Temple's bound for an excited level of Li₂He₂H₄¹³⁺ as a piece of the diamond lattice

Nuclei 1–8, of charges 2, 1, 3, 1, 1, 1, 3, 2, are fixed at (0,0,2), (0,2,0), (1,1,3), (1,3,1), (2,2,2), (2,4,0), (3,3,3) and (4,4,2), in units of 0.6/√3. An electron in ℝ³, at distances r₁, …, r₈ from them, has H = −½Δ − 2/r₁ − 1/r₂ − 3/r₃ − 1/r₄ − 1/r₅ − 1/r₆ − 3/r₇ − 2/r₈ in atomic units. We enclose the lowest level E that transforms like x+y under Cs, about the centroid, from a trial function's mean ⟨H⟩ and variance σ².

Bounds are rounded outwards (lower ones down, upper ones up), and gaps come from the printed numbers. Each basis's ⟨H⟩ and Eckart's numerator are rounded up, and ρ and Eckart's denominator down.

The point group Cs makes the sites within {1,8}, {2,6} and {3,7} equivalent. The distances, which the sums use unrounded, are
site | to 1 | to 2 | to 3 | to 4 | to 5 | to 6 | to 7 | to 8 | others' charge/distance, summed
1 | 0 | 0.980 | 0.6 | 1.15 | 0.980 | 1.70 | 1.51 | 1.96 | 11.5
2 | 0.980 | 0 | 1.15 | 0.6 | 0.980 | 0.980 | 1.51 | 1.70 | 11.5
3 | 0.6 | 1.15 | 0 | 0.980 | 0.6 | 1.51 | 0.980 | 1.51 | 11.9
4 | 1.15 | 0.6 | 0.980 | 0 | 0.6 | 0.6 | 0.980 | 1.15 | 14.6
5 | 0.980 | 0.980 | 0.6 | 0.6 | 0 | 0.980 | 0.6 | 0.980 | 17.8

All trial functions below have E's symmetry. If ρ is at most the next level of that symmetry, then ⟨(H−E)(H−ρ)⟩ ≥ 0, so E ≥ ⟨H⟩ − σ²/(ρ − ⟨H⟩) once ⟨H⟩ < ρ. Birman–Schwinger with N Sturmian shells on each of the 8 sites and a bounded tail certifies these floors under the first three such levels:
N | lowest | second | third | time
2 | −22.7 | −18.3 | −14.6 | 70 ms
4 | −16.5 | −11.6 | −9.49 | 80 ms
6 | −15.7 | −10.4 | −8.80 | 0.2 s
8 | −15.5 | −10.2 | −8.68 | 0.9 s
10 | −15.44 | −10.10 | −8.653 | 4.8 s
So take ρ = −10.1.

As a first trial function u, add up
3e^(−8rᵢ²) + e^(−50rᵢ²) for i = 1, and its negative for i = 8;
4e^(−1.5rᵢ²) + 10e^(−8rᵢ²) + 4e^(−50rᵢ²) for i = 3, and its negative for i = 7.
With T = −½Δ and V = T − H, normalized u has ⟨T⟩ = 7.02, ⟨V⟩ = 22.05, ‖Tu‖² = 127.7, 2⟨Tu,Vu⟩ = 467.9 and ⟨V²⟩ = 592.1. So ⟨H⟩ is in [−15.04, −15.03] and σ² = ‖Hu‖² − ⟨H⟩² ≈ 127.7 − 467.9 + 592.1 − 226.0, from unrounded integrals, is at most 26.0, which gives E ≥ −15.04 − 26.0/4.93 ≥ −20.4.

Now give each site Gaussians with exponents 0.15×2.5ʲ, j = 0–32 for s, 0–16 for p, 0–7 for d and 2–5 for f, and keep their combinations of that symmetry; the interval integrals take 95 s. Temple uses the Ritz vector, and Lehmann's bound is Temple's maximized over the basis, which grows in j or in angular momentum, whichever gives the smaller σ². The split is the percentage of σ² within 0.03 of a site, from 0.03 to 0.3, and beyond 0.3 (uncertified).
basis | size | ⟨H⟩ | σ² ≤ | split | Temple | Lehmann | its gap/(−E)
s, j≤4 | 15 | −14.90 | 35.1 | 37/52/11 | −22.3 | −19.6 | 31%
s, j≤7 | 24 | −15.21 | 19.0 | 78/15/7 | −19.0 | −17.7 | 16%
s, j≤11 | 36 | −15.218 | 5.22 | 61/15/24 | −16.24 | −16.13 | 5.9%
s, j≤16 | 51 | −15.218 | 2.39 | 14/33/53 | −15.69 | −15.61 | 2.5%
sp, j≤16 | 238 | −15.3776 | 0.398 | 79/7/14 | −15.454 | −15.446 | 0.44%
sp, j≤21 | 253 | −15.3776 | 0.118 | 29/25/46 | −15.400 | −15.397 | 0.13%
spd, j≤21 | 405 | −15.37973 | 0.0356 | 90/4/6 | −15.3865 | −15.3862 | 0.042%
spd, j≤26 | 420 | −15.37973 | 0.00695 | 48/19/33 | −15.3811 | −15.3810 | 0.0083%
spdf, j≤26 | 528 | −15.379783 | 0.00368 | 89/5/6 | −15.38048 | −15.38045 | 0.0043%
spdf, j≤32 | 546 | −15.379783 | 0.000644 | 38/28/34 | −15.37991 | −15.37989 | 0.00070%
In the last row Temple's bound is 0.000644/5.28 ≈ 0.00012 under ⟨H⟩, and beats the Sturmian floor −15.44.

Raising the top exponent from 3.3×10⁹ to 8.1×10¹¹ divides σ² by 5.7 and lifts Temple's bound by 0.00057, while the unrounded ⟨H⟩ moves by less than 10⁻⁹. A missing cusp costs variance in proportion to (charge × ψ)² at the site. The best ψ has |ψ| = 0.94 at {1,8}, |ψ| = 0.11 at {2,6}, |ψ| = 2.3 at {3,7}, |ψ| < 0.0001 at {4} and |ψ| < 0.0001 at {5}, which, counting every site, predicts shares of 7%, <1%, 93%, <1% and <1%; within 0.03 of the sites, the row spd, j≤21 has 7%, <1%, 93%, <1% and <1%. In the row s, j≤4, Lehmann's vector cuts Temple's error, measured from −15.379783, 1.6-fold although only 71% of it is the wanted state; 17% is the last row's second Ritz state, at −10.0.

Leaving out some of the 546 functions moves the two unrounded bounds as follows:
left out | ⟨H⟩ rises by | Lehmann falls by
j>11 | 3.2×10⁻⁵ | 0.29
exponents up to 0.375 | 5.4×10⁻⁷ | 9.6×10⁻⁷
p | 0.0022 | 0.027
d | 0.00052 | 0.0052
f | 5.1×10⁻⁵ | 0.00050
those on {1,8} | 0.033 | 0.079
those on {2,6} | 0.00018 | 0.0013
those on {3,7} | 0.30 | 0.29
those on {4} | 1.2×10⁻⁵ | 0.00021
those on {5} | 0.00016 | 0.0029

The second level's floor from N = 2, −18.3, is under E itself and can't serve as ρ. With ρ = −11.6 from N = 4, Temple's last gap would be 0.00017 in place of 0.00012. Lehmann's method with two levels under ρ = −8.66 gives E ≥ −15.37987. Its floor for the second level of this symmetry, with the second Ritz value, puts that level in [−10.03453, −10.03423], which is [5.34525, 5.34564] above E. By Eckart's inequality, at most (⟨H⟩ − E)/(ρ − E) ≤ 8.7×10⁻⁵/5.27 ≤ 1.7×10⁻⁵ of the last Ritz vector's squared norm lies outside the true state. Altogether −15.37987 ≤ E ≤ −15.379783.